XY network of seven spins with a mode that stretches one bond and shortens another

With Pauli matrices X, Y, Z, and no cut-off on the quanta, whose energy is the unit,
H = h + a†a + gV(a + a†), g = 0.6,
h = 0.5(X₁ + X₂ + X₃ + X₄ + X₅ + X₆ + X₇) + 0.5(X₁X₂ + Y₁Y₂ + X₂X₃ + Y₂Y₃ + X₂X₇ + Y₂Y₇ + X₃X₄ + Y₃Y₄ + X₃X₅ + Y₃Y₅ + X₄X₅ + Y₄Y₅ + X₅X₆ + Y₅Y₆ + X₆X₇ + Y₆Y₇),
V = X₃X₄ + Y₃Y₄ − X₆X₇ − Y₆Y₇.
Enclose the lowest energy E.

Bounds are rounded outwards (lower ones down, upper ones up). Gaps come from the printed numbers.

h has the lowest level −4.545. With |A|² = A†A, dropping |a + gV|² leaves h − 0.36V² ≥ −7.781, where
V² = 4 − 2(Z₃Z₄ + Z₆Z₇) − 2(X₃X₄X₆X₇ + X₃X₄Y₆Y₇ + Y₃Y₄X₆X₇ + Y₃Y₄Y₆Y₇).
The bound ignores the commutators
C = [h, V] = i(Y₃Z₄ + Z₃Y₄ − Y₆Z₇ − Z₆Y₇) + i(X₂Z₃Y₄ − Y₂Z₃X₄ − X₂Y₆Z₇ + Y₂X₆Z₇ − X₃Z₄Y₅ + Y₃Z₄X₅ − Z₃X₄Y₅ + Z₃Y₄X₅ − X₅Z₆Y₇ + Y₅Z₆X₇),
D = [V, C] = −2(X₃ + X₄ + X₆ + X₇) − 2(X₂X₃ + Y₂Y₃ + X₂X₇ + Y₂Y₇ + X₃X₅ + Y₃Y₅ + X₄X₅ + Y₄Y₅ + X₅X₆ + Y₅Y₆),
C†C = 14 + 4X₂ + 6X₅ − 2(Z₂Z₄ − X₂X₅ − Y₂Y₅ + Z₂Z₆ − Y₃Y₄ + Z₃Z₅ + Z₄Z₅ + Z₅Z₇ − X₆X₇) + 4X₃X₄ + 2(X₂X₃X₄ + Y₂X₃Y₄ + X₂X₆X₇ + Y₂Y₆X₇ + X₃Y₄Y₅ + Y₃X₄Y₅ + X₅X₆X₇ + Y₅X₆Y₇) + 4X₃X₄X₅ + 2(X₂X₃X₄X₅ + X₂Y₃X₄Y₅ + Y₂X₃Y₄X₅ + Y₂Y₃Y₄Y₅ + X₂X₅X₆X₇ + X₂Y₅X₆Y₇ + Y₂X₅Y₆X₇ + Y₂Y₅Y₆Y₇ − X₃Z₄Z₆X₇ − Y₃Z₄Y₆Z₇ − Z₃X₄X₆Z₇ − Z₃X₄Z₆X₇) − 4(Y₃Z₄Z₆Y₇ + Z₃Y₄Y₆Z₇ + Z₃Y₄Z₆Y₇) − 2(X₂Y₃Z₄Y₆Z₇ + X₂Z₃Y₄Z₆Y₇ − Y₂Y₃Z₄X₆Z₇ − Y₂Z₃X₄Y₆Z₇ − Y₂Z₃X₄Z₆Y₇ − Y₂Z₃Y₄X₆Z₇ − X₃Z₄Y₅Y₆Z₇ − X₃Z₄Y₅Z₆Y₇ + Y₃Z₄X₅Y₆Z₇ − Y₃Z₄Y₅Z₆X₇ − Z₃X₄Y₅Y₆Z₇ − Z₃X₄Y₅Z₆Y₇ + Z₃Y₄X₅Y₆Z₇ − Z₃Y₄Y₅Z₆X₇) − 4(X₂Z₃Y₄Y₆Z₇ + Y₃Z₄X₅Z₆Y₇ + Z₃Y₄X₅Z₆Y₇) + 2(X₂X₃Z₄Y₅Y₆Z₇ − X₂Y₃Z₄X₅Y₆Z₇ + X₂Z₃X₄Y₅Y₆Z₇ − X₂Z₃Y₄X₅Y₆Z₇ − X₂Z₃Y₄X₅Z₆Y₇ + X₂Z₃Y₄Y₅Z₆X₇ − Y₂X₃Z₄Y₅X₆Z₇ + Y₂Y₃Z₄X₅X₆Z₇ + Y₂Z₃X₄X₅Z₆Y₇ − Y₂Z₃X₄Y₅X₆Z₇ − Y₂Z₃X₄Y₅Z₆X₇ + Y₂Z₃Y₄X₅X₆Z₇).

Eigenstates have ⟨[H, Va]⟩ = ⟨(C − V)a − gV²⟩ = 0. Adding cg times this and its adjoint turns the square into |a + g(1 − c)V − gcC|², and leaves h − g²[(1 + c²)V² − c(1 − c)D + c²C†C]. Its lowest level, a lower bound on E for any c, is at least −7.753 at c = 0.02, −7.744 at 0.03, −7.732 at 0.05, −7.744 at 0.1 and −7.814 at 0.15 (near the best of eleven values tried, 60 ms in all). For c = 0.05 the operator is
h − 0.3609V² + 0.0171D − 0.0009C†C.

The adiabatic bound works with the coordinate q = (a + a†)/2 instead. The zero-point energy of an oscillator of frequency κ gives a†a ≥ (1 − κ²)q² − (1 − κ)/2, and what is left can be minimized at each q. The lowest level of h + 1.2qV is concave in q, so it lies above its chords, and its slope is at most 4.8 in size. At q = −2.8, −2.4, …, 2.8 it is at least −15.284, −13.416, −11.565, −9.809, −8.209, −6.709, −5.35, −4.545, −5.029, −6.169, −7.775, −9.568, −11.411, −13.279, −15.162. With κ = 0.05 the worst piece is −2.31 + 4.6275q + 0.9975q² − 0.475, at q ≈ −2.320, so E ≥ −8.152. A finer and wider grid gives −8.150 at κ = 0.05, and a coherent state at q = −2.3 gives E ≤ −7.660.

Ritz gives −5.268 with 1 quantum, −5.951 with 2, −6.786 with 4, −7.471 with 8 and −7.67426 with 16. From below, E ≥ x if every 128×128 pivot Fₙ = h + n − x − (n + 1)g²VFₙ₊₁⁻¹V is positive, where a completed square shows Fₙ ≥ n/2 for large n. With that and Ritz at 39 quanta, E is in [−7.6747258, −7.6747257] (0.7 s). Relative to the shift from h's level (≈ 3.13) the gaps are 3.4% (square), 1.8% (commutator) and 15% (adiabatic).

uncertified means | h | V² | D | C†C
lowest level at c = 0 | −3.16 | 12.82 | 9.59 | 27.06
at c = 0.05 | −2.41 | 14.89 | 3.89 | 10.72
Ritz state, with ⟨a†a⟩ ≈ 5.4 | −2.30 | 15.14 | 3.37 | 10.93

As g varies, with the lower bounds on the left:
g | square | commutator (c) | adiabatic (κ) | E | coherent state
0.15 | −4.620 | −4.600 (0.2) | −4.653 (0.8) | [−4.581, −4.580] | −4.544
0.3 | −4.959 | −4.876 (0.15) | −5.122 (0.3) | [−4.793, −4.792] | −4.709
0.45 | −5.935 | −5.800 (0.1) | −6.144 (0.1) | [−5.716, −5.715] | −5.672
0.6 | −7.781 | −7.732 (0.05) | −8.150 (0.05) | [−7.675, −7.674] | −7.660
0.9 | −14.705 | −14.680 (0.03) | −15.146 (0) | [−14.650, −14.649] | −14.640
1.2 | −24.681 | −24.666 (0.02) | −25.147 (0) | [−24.648, −24.647] | −24.644